Order of two Bloch levels at Y in an orthorhombic lattice with space group Pmna

A particle in the infinite continuum has H = −∇² + V, with

V = 0.8 C₁ − 0.5 C₂ − 0.8 C₃
C₁ = cos y
C₂ = sin y sin z
C₃ = cos x cos z

The coordinates are the phases bᵢ·r of the cell's reciprocal basis, so ∇² = ∂x² + 0.75∂y² + 1.25∂z², with energies in units of ħ²b₁²/2m. Reciprocal vectors G = (h, j, l) have integer entries, and |G|² = h² + 0.75j² + 1.25l².

At Bloch vector k = (0, 1/2, 0), sector A is even under (x, y, z) → (x + π, −y, z + π), (−x, y, z) and (x + π, y, −z + π). Sector B is even under (−x, y, z), and odd under (x, −y, −z) and (x + π, −y, z + π). Bound their lowest levels, E_A and E_B, and Δ = E_B − E_A.

Bounds are rounded outwards (lower ones down, upper ones up). Percentages, and bounds on Δ for this V, come from the printed numbers.

Term by term V ≥ −(0.8×1 + 0.5×1 + 0.8×1) = −2.1, and subdividing the cell proves V ≥ v = −1.61.

Sector A has symmetrized waves of kinetic energy 0.1875, 1.4375, 1.6875, …, of which eight are needed.

function | kinetic energy t | mean square
f₁ = cos(y/2) | 0.1875 | 1/2
f₂ = sin(y/2) sin z | 1.4375 | 1/4
f₃ = cos(3y/2) | 1.6875 | 1/2
f₄ = cos x cos(y/2) cos z | 2.4375 | 1/8
f₅ = sin(3y/2) sin z | 2.9375 | 1/4
f₆ = cos x cos(3y/2) cos z | 3.9375 | 1/8
f₇ = cos(5y/2) | 4.6875 | 1/2
f₈ = sin(5y/2) sin z | 5.9375 | 1/4

C₁f₁ = (1/2) f₁ + (1/2) f₃
C₂f₁ = (1/2) f₂ + (1/2) f₅
C₃f₁ = f₄
Vf₁ = 0.4 f₁ − 0.25 f₂ + 0.4 f₃ − 0.8 f₄ − 0.25 f₅
C₁f₃ = (1/2) f₁ + (1/2) f₇
C₂f₃ = −(1/2) f₂ + (1/2) f₈
C₃f₃ = f₆
Vf₃ = 0.4 f₁ + 0.25 f₂ − 0.8 f₆ + 0.4 f₇ − 0.25 f₈

So f₁ has energy θ = 0.1875 + 0.4 = 0.5875, and squared couplings (after normalization) w₂ = 0.25²/2 = 0.03125, w₃ = 0.4² = 0.16, w₄ = 0.8²/4 = 0.16 and w₅ = 0.25²/2 = 0.03125. Orthogonal to f₁ and f₃, H ≥ t + v ≥ 1.4375 − 1.61 = −0.1725. So E = −0.267 is a lower bound if the Schur complement of H − E on f₁ and f₃ is nonnegative. Each other function lowers that by at most the product of its couplings over t + v − E, which leaves 1/2 × [[a, b], [b, c]], with
a = 0.8545 − 0.03125/0.0945 − 0.16/1.0945 − 0.03125/1.5945 ≥ 0.358
c = 1.9545 − 0.03125/0.0945 − 0.16/2.5945 − 0.16/3.3445 − 0.03125/4.5945 ≥ 1.5075
|b| = |0.4 + 0.03125/0.0945| ≤ 0.7307
As a > 0 and ac ≥ b², E_A ≥ −0.267. From above, f₁ + u f₃ has energy (0.5875 + 0.8 u + 1.6875 u²)/(1 + u²), and u = −0.33 gives E_A ≤ 0.458.

Sector B starts at t = 0.1875, 1.4375, 1.6875, …, of which eight are needed.

function | t | mean square
g₁ = sin(y/2) | 0.1875 | 1/2
g₂ = cos(y/2) sin z | 1.4375 | 1/4
g₃ = sin(3y/2) | 1.6875 | 1/2
g₄ = cos x sin(y/2) cos z | 2.4375 | 1/8
g₅ = cos(3y/2) sin z | 2.9375 | 1/4
g₆ = cos x sin(3y/2) cos z | 3.9375 | 1/8
g₇ = sin(5y/2) | 4.6875 | 1/2
g₈ = cos(5y/2) sin z | 5.9375 | 1/4

C₁g₁ = −(1/2) g₁ + (1/2) g₃
C₂g₁ = (1/2) g₂ − (1/2) g₅
C₃g₁ = g₄
Vg₁ = −0.4 g₁ − 0.25 g₂ + 0.4 g₃ − 0.8 g₄ + 0.25 g₅
C₁g₃ = (1/2) g₁ + (1/2) g₇
C₂g₃ = (1/2) g₂ − (1/2) g₈
C₃g₃ = g₆
Vg₃ = 0.4 g₁ − 0.25 g₂ − 0.8 g₆ + 0.4 g₇ + 0.25 g₈

Here θ = 0.1875 − 0.4 = −0.2125, and w₂ = 0.25²/2 = 0.03125, w₃ = 0.4² = 0.16, w₄ = 0.8²/4 = 0.16 and w₅ = 0.25²/2 = 0.03125. Keeping g₁ and g₃, with E = −0.495 below 1.4375 − 1.61:
a = 0.2825 − 0.03125/0.3225 − 0.16/1.3225 − 0.03125/1.8225 ≥ 0.0474
c = 2.1825 − 0.03125/0.3225 − 0.16/2.8225 − 0.16/3.5725 − 0.03125/4.8225 ≥ 1.9776
|b| = |0.4 − 0.03125/0.3225| ≤ 0.3032
As a > 0 and ac ≥ b², E_B ≥ −0.495. From above, g₁ + u g₃ has energy (−0.2125 + 0.8 u + 1.6875 u²)/(1 + u²), and u = −0.2 gives E_B ≤ −0.293.

So far −0.953 ≤ Δ ≤ −0.026, which already puts B lower. Now let P project on a sector's n functions of least kinetic energy, listed above or not. Ritz's upper bound ignores the rest. Schur's lower bound keeps the couplings to them, but lowers V to −1.61 among them. Aronszajn's lowers W = V + 1.61 ≥ 0 to WP(PWP)⁻¹PW, and also bounds the second level, which Temple's inequality needs.

sector | n | Ritz (upper) | Schur | Aronszajn | Temple | (upper − best lower)/splitting | time
A | 1 | 0.59 | −0.29 | −0.23 | no bound | 118% | 4 ms
A | 3 | 0.39 | 0.16 | 0.18 | −0.07 | 30% | 4 ms
A | 7 | 0.3193 | 0.3094 | 0.3099 | 0.2679 | 1.3% | 5 ms
A | 16 | 0.31265 | 0.31242 | 0.31243 | 0.31021 | 0.032% | 5 ms
A | 36 | 0.3124687 | 0.3124669 | 0.3124669 | 0.3124320 | 0.00026% | 7 ms
B | 1 | −0.21 | −0.64 | −0.56 | −5.56 | 50% | 4 ms
B | 3 | −0.30 | −0.45 | −0.44 | −0.46 | 20% | 5 ms
B | 7 | −0.3830 | −0.3860 | −0.3859 | −0.3903 | 0.42% | 4 ms
B | 16 | −0.38490 | −0.38532 | −0.38531 | −0.38650 | 0.059% | 5 ms
B | 36 | −0.38524778 | −0.38524826 | −0.38524825 | −0.38525164 | 6.7×10⁻⁵% | 7 ms

Hence −0.69771695 ≤ Δ ≤ −0.69771468, and B is lower. Among all the levels at this k (uncertified), E_A is band 2 and E_B is band 1.

First-order perturbation theory gives Δ = −0.8. Second order gives 0.5875 − 0.03125/1.25 − 0.16/1.5 − 0.16/2.25 − 0.03125/2.75 ≈ 0.3734 for A, which is provably too high, by about 8.7% of |Δ|. For B it gives −0.2125 − 0.03125/1.25 − 0.16/1.5 − 0.16/2.25 − 0.03125/2.75 ≈ −0.4266, which is provably too low, by about 5.9% of |Δ|.

By Hellmann–Feynman, ⟨C⟩ is a level's slope in that term's amplitude. The means in the converged states are uncertified, and the last column is proved.

term | mean in f₁ | in state A | in g₁ | in state B | Δ without the term
C₁ | 1/2 | 0.06 | −1/2 | −0.67 | [−0.000001, 0.000001]
C₂ | 0 | 0.26 | 0 | 0.08 | [−0.749, −0.748]
C₃ | 0 | 0.16 | 0 | 0.17 | [−0.692, −0.691]